Electron capture from hydrogen (n = 2) into O⁷⁺ (n = 12)

An electron in ℝ³ has H = −½Δ − 8/r_A − 1/r_B in atomic units, with A and B fixed R apart. In ξ = (r_A+r_B)/R and η = (r_B−r_A)/R, the level 12nσ of OH⁸⁺ has axial angular momentum m = 0, one node in ξ and 10 nodes in η, and 13oσ has one more in η (the names are those of the united atom). How close do their energies E come for 50 ≤ R ≤ 80?

Bounds are rounded outwards (lower ones down, upper ones up). Percentages and the tables' bounds on the gap come from the printed numbers.

A's n = 12 parabolic state with n₁ = 1, n₂ = 10 has E ≈ −2/9 − 1/R − 81/(4R²) − 3087/(8R³), and B's n = 2 state with n₂ = 0 has E ≈ −1/8 − 8/R + 24/R² − 48/R³. To order 1/R these uncertified curves meet at 7/(7/72) = 72.0, and with all their terms at 64.0. Their combinations have 10 + 0 = 10 or 11 nodes in η.

With E = −2p²/R², 2r_Ar_B(H−E) is the sum of X = −∂(ξ²−1)∂ + p²(ξ²−1) − 9Rξ on ξ > 1 and Y = −∂(1−η²)∂ + p²(1−η²) − 7Rη on |η| < 1. Both levels use X's second eigenvalue α, with Y's eleventh or twelfth β. Those never coincide, so 12nσ and 13oσ can't cross. As α + β grows with p and vanishes at a level, the level is above a trial energy exactly when α + β > 0 there. On Laguerre and Legendre series, X and Y are diagonal plus a sum of squares. Dropping the squares beyond a cut gives exact floors under α and β, and zeroing the coefficients beyond it gives ceilings.
At R = 63.7632 and p = 22.31712, 12nσ has α ≤ −478.0372 and β ≤ 478.0370, so α + β ≤ −0.0002, and 13oσ has α ≥ −478.0373 and β ≥ 478.0376, so α + β ≥ 0.0003. In Y, 498.1(1−η²) − 446.3η crests at η = −0.45 with the value 598.1, 120.1 above 12nσ's β ≈ 478.0, so the electron has to tunnel from B to A.

At 63.7632, cuts at N Laguerre and L Legendre terms give:
N | L | 12nσ | 13oσ | apart by at least | time
4 | 33 | [−0.2469, −0.2449] | [−0.2461, −0.2445] | overlap | 50 ms
5 | 36 | [−0.245049, −0.244999] | [−0.245013, −0.244987] | overlap | 60 ms
5 | 39 | [−0.245013, −0.244999] | [−0.245005, −0.244998] | overlap | 60 ms
6 | 39 | [−0.24500072, −0.24500026] | [−0.24499988, −0.24499954] | 0.00000038 | 60 ms
6 | 42 | [−0.245000418, −0.245000323] | [−0.244999693, −0.244999599] | 0.00000063 | 60 ms
7 | 42 | [−0.245000333, −0.245000330] | [−0.244999610, −0.244999607] | 0.00000072 | 60 ms

From 50 to 80 the two trade places. The last column has each one's probability (uncertified) of being on B's side of the crest in Y's potential.
R | 12nσ | 13oσ | gap ≤ | on B
50 | [−0.277, −0.276] | [−0.256, −0.255] | 0.022 | >0.99, <0.01
63.762 | [−0.2450023, −0.2450022] | [−0.2450006, −0.2450005] | 1.8×10⁻⁶ | 0.95, 0.05
63.7628 | [−0.24500087, −0.24500086] | [−0.24500000, −0.24499999] | 8.8×10⁻⁷ | 0.78, 0.22
63.7632 | [−0.2450003305, −0.2450003304] | [−0.2449996075, −0.2449996074] | 7.24×10⁻⁷ | 0.48, 0.52
63.7635 | [−0.24500004, −0.24500003] | [−0.24499921, −0.24499920] | 8.4×10⁻⁷ | 0.25, 0.75
63.7645 | [−0.2449994, −0.2449993] | [−0.2449976, −0.2449975] | 1.9×10⁻⁶ | 0.04, 0.96
80 | [−0.239, −0.238] | [−0.222, −0.221] | 0.018 | <0.01, >0.99

A table says nothing between its rows, but the product RE falls as R grows, by the virial theorem. So on a stretch [x, y] the gap is at least (y × 13oσ's floor at y − x × 12nσ's ceiling at x)/y. For instance,
on [74.9, 80], (74.9×0.24 − 80×0.222)/80 ≥ 0.00270;
on [71.4, 74.9], (71.4×0.241 − 74.9×0.228)/74.9 ≥ 0.00173;
on [69.1, 71.4], (69.1×0.2425 − 71.4×0.2327)/71.4 ≥ 0.00198;
on [63.763258, 63.763327], (63.763258×0.24500026 − 63.763327×0.24499945)/63.763327 ≥ 5.44×10⁻⁷;
on [63.763192, 63.763258], (63.763192×0.24500033 − 63.763258×0.24499954)/63.763258 ≥ 5.36×10⁻⁷;
on [63.763127, 63.763192], (63.763127×0.24500041 − 63.763192×0.24499962)/63.763192 ≥ 5.40×10⁻⁷;
on [50.5, 54.8], (50.5×0.274 − 54.8×0.251)/54.8 ≥ 0.00150;
on [50, 50.5], (50×0.276 − 50.5×0.255)/50.5 ≥ 0.0182.
70 stretches prove a gap of at least 5.00×10⁻⁷, 87 stretches (3.0 s) prove 6.50×10⁻⁷, and 142 stretches (5.9 s) prove 7.10×10⁻⁷. So the least gap is in [7.10×10⁻⁷, 7.24×10⁻⁷], which fixes it to 2.0%; its top end is 0.00058% of hydrogen's n = 2 binding energy.

The slopes of the two series differ by 7/R² − 88.5/R³ − 1014/R⁴ = 0.00132 at R = 63.8. With that, Landau–Zener theory (no bound) gives even odds of capture in one passage at the radial speed π(7.24×10⁻⁷)²/(2 ln 2 × 0.00132) = 9.0×10⁻¹⁰.